Second-order bounds on the electric field gradient at O1 in picolinic acid

Picolinic acid, C₆H₅NO₂, has the SMILES OC(=O)c1ccccn1, whose order numbers its heavy atoms. It is held planar, with these (y, z) in Å: O1 (1.19, 2.69), C2 (−0.02, 2.09), O3 (−1.07, 2.71), C4 (0.05, 0.59), C5 (−1.16, −0.12), C6 (−1.10, −1.51), C7 (0.15, −2.13), C8 (1.29, −1.33), N9 (1.26, 0.01), H on O1 (1.00, 3.65). The other hydrogens lie on the outer bisectors, with C–H = 1.09 Å. Ĥ is the Coulomb Hamiltonian of 8 of its 10 valence π electrons (56 electrons in all are frozen) in 8 orbitals: π₂² π₃² π₄² π₅² of Hartree–Fock (RHF) in 6-31G, and the 4 virtual π combinations closest to the STO-3G space. Its rounded integrals define a finite-basis problem, not the continuum one. Energies are in Eh, with totals counted from E(RHF) = −434.110 Eh. The Fock levels are π₂ −0.557 (22% on N9), π₃ −0.484 (48% on O3), π₄ −0.399 (37% on C6), π₅ −0.369, π₆ 0.133 (20% on C2), π₇ 0.190 (31% on C8), π₈ 0.277 (36% on C2) and π₉ 0.429 (19% on C4). Percentages are uncertified weights of orbitals on atoms and, below, of vectors in excitations i → a of the RHF determinant (only the largest are listed).

ψ is the lowest of 1764 ¹A′ states (in Cs), and A is the electric field gradient at O1, Σq(3x² − r²)/r⁵ over all other charges q, about that nucleus (in a.u.). Operators are projected on these states. Enclose ⟨A⟩ in ψ with a width quadratic in the error of the trial states φ: configuration interaction with at most a given number of unpaired electrons, the seniority. A sharp floor under the second level may be used. Bounds are rounded outwards. Widths are taken from the printed bounds; other table entries, intermediate steps and diagnostics use unrounded values.

As exceptions, shares of the width and ratios quoted in the text come from the printed numbers. The bound s on the sine of φ's angle to ψ is rounded up.

The one-electron matrix of A has the rounded eigenvalues −2.279, 0.001 (×2), 0.002, 0.003, 0.007, 0.009, 0.014, and the nuclei and frozen electrons add 2.109. Filling the unrounded ones from either end with 4 pairs gives A₋ = −2.45 ≤ A ≤ A₊ = 2.18. The second ¹A′ level (24% π₅ → π₆), rounded down, is β = 0.144. A verified Cholesky factorization of Ĥ − β plus a rank-one term proves that only ψ lies below it (this step needs the whole matrix, and is not timed below). Let E and a be the means in φ, r = (Ĥ − E)φ, σ = ‖r‖ and f = (A − a)φ. By Temple and Eckart, the sine of φ's angle to ψ is at most s = σ/√(σ² + (β − E)²).

For x ⊥ φ, subtracting [Ĥ, |x⟩⟨φ| − |φ⟩⟨x|] from A leaves ⟨A⟩ unchanged since ψ is an eigenstate (the hypervirial theorem). In φ, the mean becomes a′ = a − 2⟨r, x⟩ and the spread ρ = ‖f − Kx‖, where K is Ĥ − E projected off φ. Splitting ψ along and across φ then puts ⟨A⟩ between a′ ∓ 2sρ + s²(A∓ − a′ ∓ 2σ‖x‖), and solving Kx ≈ f removes the term linear in s.

Seniority 6 has E = −0.0862 and σ = 0.009867, so s = 0.009867/√(0.009867² + 0.2302²) ≈ 0.0429. It has a = −1.41429, ‖f‖ = 1.233 and ⟨r, f⟩ = −2.76×10⁻⁶. On f, K has mean 0.52396 and root mean square 0.54016, so the best multiple is x = (0.52396/0.54016²) f = 1.80 f, with ρ = 1.233×√(1 − (0.52396/0.54016)²) ≈ 0.300. With x minimizing ρ among m vectors f, Kf, …:
m | ms | ρ | ‖x‖ | a′ | 2sρ | lower | upper
0 | – | 1.23 | 0 | −1.41429 | 0.106 | −1.53 | −1.30
1 | 12 | 0.300 | 2.21 | −1.41428 | 0.0257 | −1.442 | −1.381
2 | 24 | 0.115 | 2.43 | −1.41400 | 0.00981 | −1.426 | −1.397
4 | 36 | 0.0380 | 2.50 | −1.41431 | 0.00325 | −1.420 | −1.404
8 | 50 | 0.00335 | 2.51 | −1.41426 | 0.000287 | −1.4166 | −1.4072
16 | 70 | 4.76×10⁻⁵ | 2.51 | −1.41426 | 4.08×10⁻⁶ | −1.4163 | −1.4075

At m = 8 the bounds are −1.41426 − 0.000287 − 0.00183×(1.036 + 0.050) and −1.41426 + 0.000287 + 0.00183×(3.594 + 0.050). The two terms in ρ are then 6.1% of the width, against 92% at m = 0. The last x is 34% π₃ → π₆, 29% π₃ → π₈ and 9.1% π₂ → π₆, and its largest contribution to a′ − a is 3.1×10⁻⁵ (π₂ π₃ π₄ π₅ → π₆ π₇ π₈ π₉).

Diagonalization gives −1.4142, from which these errors are counted. Each row uses the first m within 15% of its best width (before clipping to A's range), and the last column divides its width by 0.0252, the distance from RHF's −1.4394 to the uncertified true −1.4142 (A₋ or A₊ marks a bound no better than that):
φ | dimension | σ | s | error of a | of the last a′ | width at m = 0 | m used | lower | upper | relative width
RHF | 1 | 0.261 | 0.876 | −0.025 | −0.039 | 4.6 | 2 | A₋ | A₊ | 180
seniority 0 | 70 | 0.225 | 0.799 | −0.019 | −0.025 | 4.6 | 2 | A₋ | 2.1 | 180
seniority 2 | 630 | 0.193 | 0.713 | −0.0043 | −0.0071 | 4.6 | 4 | A₋ | 1.1 | 140
seniority 4 | 1470 | 0.0385 | 0.166 | −9.8×10⁻⁵ | −0.00031 | 0.96 | 8 | −1.46 | −1.30 | 6.3
seniority 6 | 1750 | 0.00987 | 0.0429 | −6.1×10⁻⁵ | −3.0×10⁻⁵ | 0.23 | 8 | −1.4166 | −1.4072 | 0.37

From seniority 0 to seniority 6, s falls 19-fold, the plain width 20-fold and the corrected one 480-fold. The RHF value, −1.43944, is first excluded by seniority 6, and that proves that correlation in this space raises ⟨A⟩ by 0.0231 to 0.0320 a.u. ⟨A⟩ is negative, as seniority 4 is the first to prove. Of the uncertified shift, 0.0252, changes of occupation (chiefly π₄ −0.087, π₅ −0.083, π₆ +0.080, π₇ +0.085 and π₈ +0.041) supply 0.0305. The other −0.0053 is off-diagonal, A_pq times the density matrix, with its largest terms from π₃–π₆ (2×0.534×(−0.0104) ≈ −0.011), π₂–π₃ (2×0.708×(−0.00738) ≈ −0.010) and π₆–π₈ (2×0.222×0.0199 ≈ 0.0088).